Two-electron density-matrix bounds for LiSiH₃ with Si–H1 at 3 Å, (4e, 7o)

The model geometry is C3v, with these bond lengths in Å: Li–Si 2.47; each Si–H 1.51. Angle: H1–Si–H2 102°. From there Si–H1 is set to 3 Å, the pieces moving rigidly. H is the Coulomb Hamiltonian of 4 electrons in the 7 natural orbitals of a ¹A′ CASSCF/cc-pVDZ solution, with 8 inner orbitals (6 a′, 2 a″) kept full. This finite model is defined by its integrals in double precision, and its lower bounds say nothing about the continuum.

Orbitals (Cs labels; main atomic weights; outer means beyond the valence shells):
1 (a′): σ(Li–Si); Si 3p 43%, Si 3s 37%
2 (a′): σ(Si–H1); H1 1s 56%, Si 3p 40%
3 (a′): σ*(Si–H1); Si 3p 49%, H1 1s 43%
4 (a′): partly outer
5 (a″): σ*(Si–H2, Si–H3); Si 3p 39%, H2/H3 1s 22%, non-valence 34%
6 (a′): σ*(Li–Si); Li 2s 43%, Li 2p 12%, non-valence 31%
7 (a′): outer

The determinant Φ with occupations |2200000⟩ lies at −297.9453 hartree. E is H's lowest singlet eigenvalue, in millihartree (mEh) from there, and −E will be called the correlation energy. How closely does each positivity condition bound E, and what does it forbid?

Energy bounds are rounded outwards (lower ones down, upper ones up). The gaps and percentages that follow come from the printed numbers, and are rounded down where marked ≥.

⟨H⟩ is linear in the one- and two-electron density matrices (the moments), so its minimum under conditions that every state obeys is a lower bound, here certified in interval arithmetic. The minimizing moments are called the optimum. With annihilators a, occupations n = a†a and their total N, ⟨B†B⟩ ≥ 0 for any linear combination B of monomials aa (D), a†a† (Q) or a†a (G). For aaa (T1) or a†aa (T2), the three-electron terms cancel in ⟨B†B + BB†⟩ ≥ 0. The moments are spin-invariant, and obey the sum rules ⟨X(N − 4)⟩ = ⟨XS_z⟩ = 0 for X = 1 or a†a. So the 4 electrons form 3 singlet and 3 triplet pairs, and the 10 holes 15 and 30. The 437 distinct moments fill blocks of these sizes.
operators | A′ | A″
D, Q, spin 0 | 22 | 6
D, Q, spin 1 | 15 | 6
G, spin 0 | 37 | 12
G, spin 1 | 37 | 12
T1, spin 1/2 | 76 | 36
T1, spin 3/2 | 20 | 15
T2, spin 1/2 | 234 | 109
T2, spin 3/2 | 96 | 51

H couples Φ by V = 142 mEh to a function with occupations |2020000⟩ that lies Δ = 237 above it, so those two alone reach about Δ/2 − √(V² + Δ²/4) = −66. Full CI (126 ¹A′ functions) gives a state Ψ with the leading weights |2200000⟩ 0.790, |2020000⟩ 0.172, |1111000⟩ 0.0086, |0200200⟩ 0.0070, |0200020⟩ 0.0045, |0202000⟩ 0.0024 and occupations 1.940, 1.631, 0.369, 0.018, 0.018, 0.015, 0.009. Ψ proves E ≤ −97.4164 and is numerically exact, so a lower bound's gap to that is its own slack. Among cheaper upper bounds, CISD (48 functions) gives −91.4 and CISDT (96 functions) gives −93.1.

In the ladder, Pauli caps each spin orbital at one electron. An eigenvalue is the least value of a condition's mean square over B with coefficients of norm 1, and the last column has those below −10⁻⁵ of the next two conditions, at each optimum.
conditions | E ≥ | gap | gap over −E | seconds | eigenvalues
D | −655 | 557.5836 | 572% | 0.05 | Q −1.0, G −2.0
D+Pauli | −655 | 557.5836 | 572% | 0.05 | Q −1.0, G −2.0
DQ | −142.8 | 45.3836 | 47% | 0.06 | G −0.27, T1 −0.16
DG | −101.27 | 3.8536 | 4.0% | 0.1 | Q −0.042, T1 −0.045
DQG | −100.28 | 2.8636 | 2.9% | 0.1 | T1 −0.0038, T2 −0.014
DQG+T1 | −99.390 | 1.9736 | 2.0% | 0.2 | T2 −0.0083
DQG+T2 | −97.4719 | 0.0555 | 0.057% | 1.5 | T1 −0.00009
DQG+T1+T2 | −97.4660 | 0.0496 | 0.051% | 1.7 | –

The D+Pauli optimum violates Q, for example on orbital 1 [σ(Li–Si)]. For B = a†₁↑a†₁↓, B†B = (1−n₁↑)(1−n₁↓) = 1 − n₁↑ − n₁↓ + n₁↑n₁↓ has the mean 0.023 in Ψ, but −0.800 in that optimum. In all, Q closes 92% of the D+Pauli gap. Imposing this inequality alone gives E ≥ −490, or 32% of the gain from Q.

The DQ optimum violates G, for example on orbitals 1 [σ(Li–Si)], 2 [σ(Si–H1)], 3 [σ*(Si–H1)] and 6 [σ*(Li–Si)]. Take B₁ = a†₃↑a₂↑, B₂ = a†₂↓a₃↓ and B₃ = a†₁↑a₆↑.
rounded mean of | Ψ | DQ
B₁†B₁ = n₂↑(1−n₃↑) = n₂↑ − n₂↑n₃↑ | 0.810 | 0.778
B₂†B₂ = (1−n₂↓)n₃↓ = n₃↓ − n₂↓n₃↓ | 0.179 | 0.197
B₃†B₃ = (1−n₁↑)n₆↑ = n₆↑ − n₁↑n₆↑ | 0.007 | 0.038
B₁†B₂ = a†₂↑a₃↑a†₂↓a₃↓ = a†₂↑a†₂↓a₃↓a₃↑ | −0.376 | −0.403
B₁†B₃ = a†₂↑a₃↑a†₁↑a₆↑ = −a†₁↑a†₂↑a₆↑a₃↑ | −0.011 | −0.150
B₂†B₃ = a†₃↓a₂↓a†₁↑a₆↑ = −a†₁↑a†₃↓a₆↑a₂↓ | 0.006 | −0.024
For B = B₁ + 2B₂ + 2B₃, the last column gives ⟨B†B⟩ = 0.778 + 4×0.197 + 4×0.038 − 4×0.403 − 4×0.150 − 8×0.024 = −0.686, against 0.054 in Ψ. In all, G closes 94% of the DQ gap. Imposing this 3×3 block alone gives E ≥ −135.5, or 17% of the gain from G. All of G on these 4 orbitals gives E ≥ −128.1, or 35% of that gain.

The DG optimum violates Q, for example on orbitals 1 [σ(Li–Si)], 2 [σ(Si–H1)] and 3 [σ*(Si–H1)]. Take B₁ = a†₃↑a†₃↓, B₂ = a†₂↑a†₂↓ and B₃ = a†₁↑a†₁↓.
rounded mean of | Ψ | DG
B₁†B₁ = (1−n₃↑)(1−n₃↓) = 1 − n₃↑ − n₃↓ + n₃↑n₃↓ | 0.808 | 0.806
B₂†B₂ = (1−n₂↑)(1−n₂↓) = 1 − n₂↑ − n₂↓ + n₂↑n₂↓ | 0.178 | 0.176
B₃†B₃ = (1−n₁↑)(1−n₁↓) = 1 − n₁↑ − n₁↓ + n₁↑n₁↓ | 0.023 | 0.020
B₁†B₂ = a₃↓a₃↑a†₂↑a†₂↓ = a†₂↑a†₂↓a₃↓a₃↑ | −0.376 | −0.377
B₁†B₃ = a₃↓a₃↑a†₁↑a†₁↓ = a†₁↑a†₁↓a₃↓a₃↑ | −0.028 | −0.077
B₂†B₃ = a₂↓a₂↑a†₁↑a†₁↓ = a†₁↑a†₁↓a₂↓a₂↑ | 0.013 | −0.004
For B = B₁ + 2B₂ + 2B₃, the last column gives ⟨B†B⟩ = 0.806 + 4×0.176 + 4×0.020 − 4×0.377 − 4×0.077 − 8×0.004 = −0.258, against 0.100 in Ψ. In all, Q closes 26% of the DG gap. Imposing this 3×3 block alone gives E ≥ −101.15, or 12% of the gain from Q. All of Q on these 3 orbitals gives E ≥ −100.97, or 30% of that gain.

The DQG optimum violates T1, for example on orbitals 2 [σ(Si–H1)], 3 [σ*(Si–H1)] and 4 [partly outer]. Take B₁ = a₄↑a₃↓a₃↑, B₂ = a₄↑a₂↓a₂↑, B₃ = a₄↑a₃↓a₂↑ and B₄ = a₄↑a₃↑a₂↓ (braces are anticommutators).
rounded mean of | Ψ | DQG
{B₁†, B₁} = n₃↑n₃↓n₄↑ + (1−n₃↑)(1−n₃↓)(1−n₄↑) = 1 − n₃↑ − n₃↓ − n₄↑ + n₃↑n₃↓ + n₃↑n₄↑ + n₃↓n₄↑ | 0.80567 | 0.80700
{B₂†, B₂} = n₂↑n₂↓n₄↑ + (1−n₂↑)(1−n₂↓)(1−n₄↑) | 0.17943 | 0.18110
{B₃†, B₃} = n₂↑n₃↓n₄↑ + (1−n₂↑)(1−n₃↓)(1−n₄↑) | 0.00416 | 0.00533
{B₄†, B₄} = n₂↓n₃↑n₄↑ + (1−n₂↓)(1−n₃↑)(1−n₄↑) | 0.00358 | 0.00440
{B₁†, B₂} = [n₄↑ + (1−n₄↑)]a†₃↑a†₃↓a₂↓a₂↑ = a†₃↑a†₃↓a₂↓a₂↑ | −0.37640 | −0.37713
{B₁†, B₃} = [n₃↓n₄↑ − (1−n₃↓)(1−n₄↑)]a†₃↑a₂↑ = −(1 − n₃↓ − n₄↑)a†₃↑a₂↑ | 0.00051 | 0.00028
{B₁†, B₄} = −[n₃↑n₄↑ − (1−n₃↑)(1−n₄↑)]a†₃↓a₂↓ = (1 − n₃↑ − n₄↑)a†₃↓a₂↓ | −0.00091 | 0.00030
{B₂†, B₃} = [n₂↑n₄↑ − (1−n₂↑)(1−n₄↑)]a†₂↓a₃↓ = −(1 − n₂↑ − n₄↑)a†₂↓a₃↓ | −0.00144 | −0.00376
{B₂†, B₄} = −[n₂↓n₄↑ − (1−n₂↓)(1−n₄↑)]a†₂↑a₃↑ = (1 − n₂↓ − n₄↑)a†₂↑a₃↑ | 0.00185 | 0.00318
{B₃†, B₄} = [n₄↑ + (1−n₄↑)]a†₂↑a†₃↓a₃↑a₂↓ = a†₂↑a†₃↓a₃↑a₂↓ | 0.00116 | 0.00080
For B = 5B₁ + 11B₂ + 8B₃ − 9B₄, the last column gives ⟨B†B + BB†⟩ = 25×0.80700 + 121×0.18110 + 64×0.00533 + 81×0.00440 − 110×0.37713 + 80×0.00028 − 90×0.00030 − 176×0.00376 − 198×0.00318 − 144×0.00080 = −0.10988, against 0.34092 in Ψ. In all, T1 closes 31% of the DQG gap. Imposing this 4×4 block alone gains next to nothing. All of T1 on these 3 orbitals gives E ≥ −100.23, or 5.6% of the gain from T1.

The DQG optimum violates T2, for example on orbitals 2 [σ(Si–H1)] and 5 [σ*(Si–H2, Si–H3)]. For B = a†₅↓a₅↑a₂↑, {B†, B} = n₂↑n₅↑(1−n₅↓) + (1−n₂↑)(1−n₅↑)n₅↓ = n₅↓ + n₂↑n₅↑ − n₂↑n₅↓ − n₅↑n₅↓ has the rounded mean 0.0000 in Ψ, but −0.0005 in that optimum. In all, T2 closes 98% of the DQG gap. Imposing this inequality alone gives E ≥ −100.24, or 1.4% of the gain from T2. All of T2 on these 2 orbitals gives E ≥ −100.24, or 1.4% of that gain.

The DQG+T1 optimum violates T2, for example on orbitals 4 [partly outer] and 5 [σ*(Si–H2, Si–H3)]. For B = a†₅↓a₅↑a₄↓, {B†, B} = n₄↓n₅↑(1−n₅↓) + (1−n₄↓)(1−n₅↑)n₅↓ = n₅↓ + n₄↓n₅↑ − n₄↓n₅↓ − n₅↑n₅↓ has the rounded mean 0.0000 in Ψ, but −0.0004 in that optimum. In all, T2 closes 97% of the DQG+T1 gap. Imposing this inequality alone gives E ≥ −99.365, or 1.3% of the gain from T2. All of T2 on these 2 orbitals gives E ≥ −99.363, or 1.4% of that gain.

The optima's moments, here and above, are uncertified. In this selection, n with no arrow counts both spins, and S is an orbital's spin.
rounded mean of | Ψ | DQG+T1+T2 | DQG+T1 | DQG | DQ
n₁ | 1.940 | 1.940 | 1.939 | 1.938 | 1.832
n₂ | 1.631 | 1.631 | 1.623 | 1.624 | 1.582
n₃ | 0.369 | 0.369 | 0.372 | 0.370 | 0.420
n₄ | 0.018 | 0.018 | 0.019 | 0.020 | 0.037
n₅ | 0.018 | 0.018 | 0.020 | 0.021 | 0.030
n₆ | 0.015 | 0.015 | 0.017 | 0.017 | 0.076
n₇ | 0.009 | 0.009 | 0.011 | 0.011 | 0.022
a†₃↑a†₃↓a₂↓a₂↑ | −0.376 | −0.376 | −0.378 | −0.377 | −0.403
a†₅↑a†₅↓a₁↓a₁↑ | −0.091 | −0.091 | −0.095 | −0.099 | −0.144
a†₆↑a†₆↓a₁↓a₁↑ | −0.073 | −0.073 | −0.077 | −0.078 | −0.154
S₁·S₂ | −0.006 | −0.006 | −0.004 | −0.002 | 0.000
S₃·S₄ | −0.006 | −0.006 | −0.007 | −0.006 | −0.010

So −97.4660 ≤ E ≤ −97.4164. CISD provably holds at least 91.4/100.28 ≥ 91.1% of the correlation energy by DQG, and 91.4/97.4660 ≥ 93.7% by DQG+T1+T2.